The ground-state spin of Fe₈ as a triply bridged double cubane

Sites 1, 8 are Fe²⁺ (s = 2); sites 2…7 are Fe³⁺ (s = 5/2). H = Σ J Sᵢ·Sⱼ over 15 bonds (model values, cm⁻¹):
J = 50 on 2–3, 2–4, 3–4, 5–6, 5–7, 6–7
J = 30 on 2–7, 3–6, 4–5
J = 6 on 1–2, 1–3, 1–4, 5–8, 6–8, 7–8
Without diagonalizing, which total spin from 0 to 19 has the least energy E(S)? M is the total Sᶻ.

Bounds, including those in the coupled state's steps, are rounded outwards (lower ones down, upper ones up). Differences and the percentage come from the printed bounds.

Lieb–Mattis fails on the loop 1–2–3–1, with its 3 antiferromagnetic bonds. A best collinear state turns 2, 3, 5, 8 down and frustrates 1–4, 2–3, 5–8, 6–7, for an energy −2617.5 + 2×685 = −1247.5 and |M| = 0.

S(A) sums the spins on the sites A, and a ⊗ b → c gives the sizes of two spins and of their sum. In a coupled state Sᵢ acts as gᵢS(A) (projection theorem), with g = 1 at first. Joining A to B adds the energy K times the product S(A)·S(B), where K = Σ J gᵢgⱼ over the bonds between them:
  Align S(1,6) to 9/2: g = 4/9 for s = 2 and 5/9 for s = 5/2.
  Align S(4,7) to 5: g = 1/2.
  S₂ with S(4,7), 5/2 ⊗ 5 → 5/2: product (8.75 − 8.75 − 30)/2 = −15, K = 50×(1/2) + 30×(1/2) = 40, energy −600; g scales by (8.75 − 15)/8.75 = −5/7 and 12/7.
  S(1,6) with S₃, 9/2 ⊗ 5/2 → 2: product (6 − 24.75 − 8.75)/2 = −13.75, K = 6×(4/9) + 30×(5/9) = 58/3, energy −1595/6; g scales by (24.75 − 13.75)/6 = 11/6 and −5/6.
  S(1,3,6) with S(2,4,7), 2 ⊗ 5/2 → 7/2: product (15.75 − 6 − 8.75)/2 = 0.5, K = 6×(−5/7)×(22/27) + 6×(22/27)×(6/7) + 50×(−5/6)×(−5/7) + 50×(−5/6)×(6/7) + 50×(6/7)×(55/54) = 2419/63, energy 2419/126; g scales by (6 + 0.5)/15.75 = 26/63 and 37/63.
  S(1,2,3,4,6,7) with S₅, 7/2 ⊗ 5/2 → 1: product (2 − 15.75 − 8.75)/2 = −11.25, K = 30×(74/147) + 50×(715/1701) + 50×(74/147) > 61.289, energy < −689.5; g scales by (15.75 − 11.25)/2 = 9/4 and −5/4.
  S(1…7) with S₈, 1 ⊗ 2 → 1: product (2 − 2 − 6)/2 = −3, K = 6×(−5/4) + 6×(715/756) + 6×(111/98) = 2192/441, energy −2192/147.
So min E ≤ −600 − 1595/6 + 2419/126 − 689.5 − 2192/147 < −1551.0, with S = 1. A matrix-product state certifies E(0) ≤ −1816.6. Any sector with a lower bound above that is out.

Split H − 117M into solvable pieces, whose minima add up to a lower bound. M′ is a piece's own M:
  30 S₂·S₇ − 30M′ is least at 5/2 ⊗ 5/2 → 0: 30×(−8.75) − 30×0 = −262.5; likewise S₃·S₆ and S₄·S₅
  22 S(2,3,4)² − 66M′ is least at spin 1/2: 22×0.75 − 66×(1/2) = −16.5; likewise S(5,6,7)²
  3 S(1,2,3,4)² − 21M′ is least at spin 5/2: 3×8.75 − 21×(5/2) = −26.25; likewise S(5,6,7,8)²
Bonds in several pieces get their full J: 44 + 6 = 50 on 2–3 (and bonds equivalent by symmetry). The pieces' fields total 21 on 1, 8; 66 + 30 + 21 = 117 on 2…7. The field missing on single spins costs at most 2×96×2 = 384. Subtract the squares' s(s+1) terms, 1348.5. The sum is −3×262.5 − 2×16.5 − 2×26.25 − 384 − 1348.5 = −2605.5, so at M = S, E(S) ≥ −2605.5 + 117S. That reaches −1816.6 at S ≈ 6.74, and excludes S ≥ 7.

A moment bound minimizes ⟨H⟩ requiring only ⟨O†O⟩ ≥ 0 for spin polynomials O of a given degree (at degree 3, scalars and vectors on connected sites), and that S² acts as S(S+1) in the moments used. Optimality adds two facts about a sector's lowest state: ⟨[H, Sᵢ·Sⱼ×Sₖ]⟩ = 0, and ⟨[O, [H, O]]⟩ ≥ 0 for O = Σ c Sᵢ·Sⱼ. Certified bounds on E(S) (costs are for S = 0), with a dash where one wasn't run:
S | multiplets | degree 1 (6 moments, <0.1 s) ≥ | degree 2 (59, <0.1 s) ≥ | + optimality (59, <0.1 s) ≥ | + degree 3 (305, 0.9 s) ≥ | trial ≤
0 | 2085 | −2104.4 | −1856.8 | −1843.2 | −1817.1 | −1816.6
1 | 6005 | −2104.2 | −1856.5 | −1843.0 | −1816.9 | −1816.3
2 | 9225 | −2104.0 | −1855.8 | −1842.3 | −1816.3 | –
3 | 11,425 | −2103.6 | −1854.8 | −1841.3 | −1815.2 | –
4 | 12,460 | −2103.1 | −1852.9 | −1839.8 | −1813.6 | –
5 | 12,370 | −2085.7 | −1805.3 | – | – | –
6 | 11,355 | −2033.0 | −1721.3 | – | – | –
The spins not listed are already excluded.

Degree 1 removes none; degree 2 removes S = 5 and 6; optimality removes none; degree 3 removes S = 2, 3 and 4. E(0) is enclosed to 0.5 cm⁻¹ (0.028% of 1816.6). The bounds don't decide between S = 0 and 1. The trial energy for S = 1 is 0.3 cm⁻¹ above that for 0, and E(1) is enclosed to 0.6.

Uncertified, symmetrized ⟨Sᵢ·Sⱼ⟩ at S = 0 in the last relaxation (trial state in brackets), for one bond of each symmetry class: −0.23 (−0.22) on 1–2, −3.88 (−3.88) on 2–3, −7.15 (−7.16) on 2–7.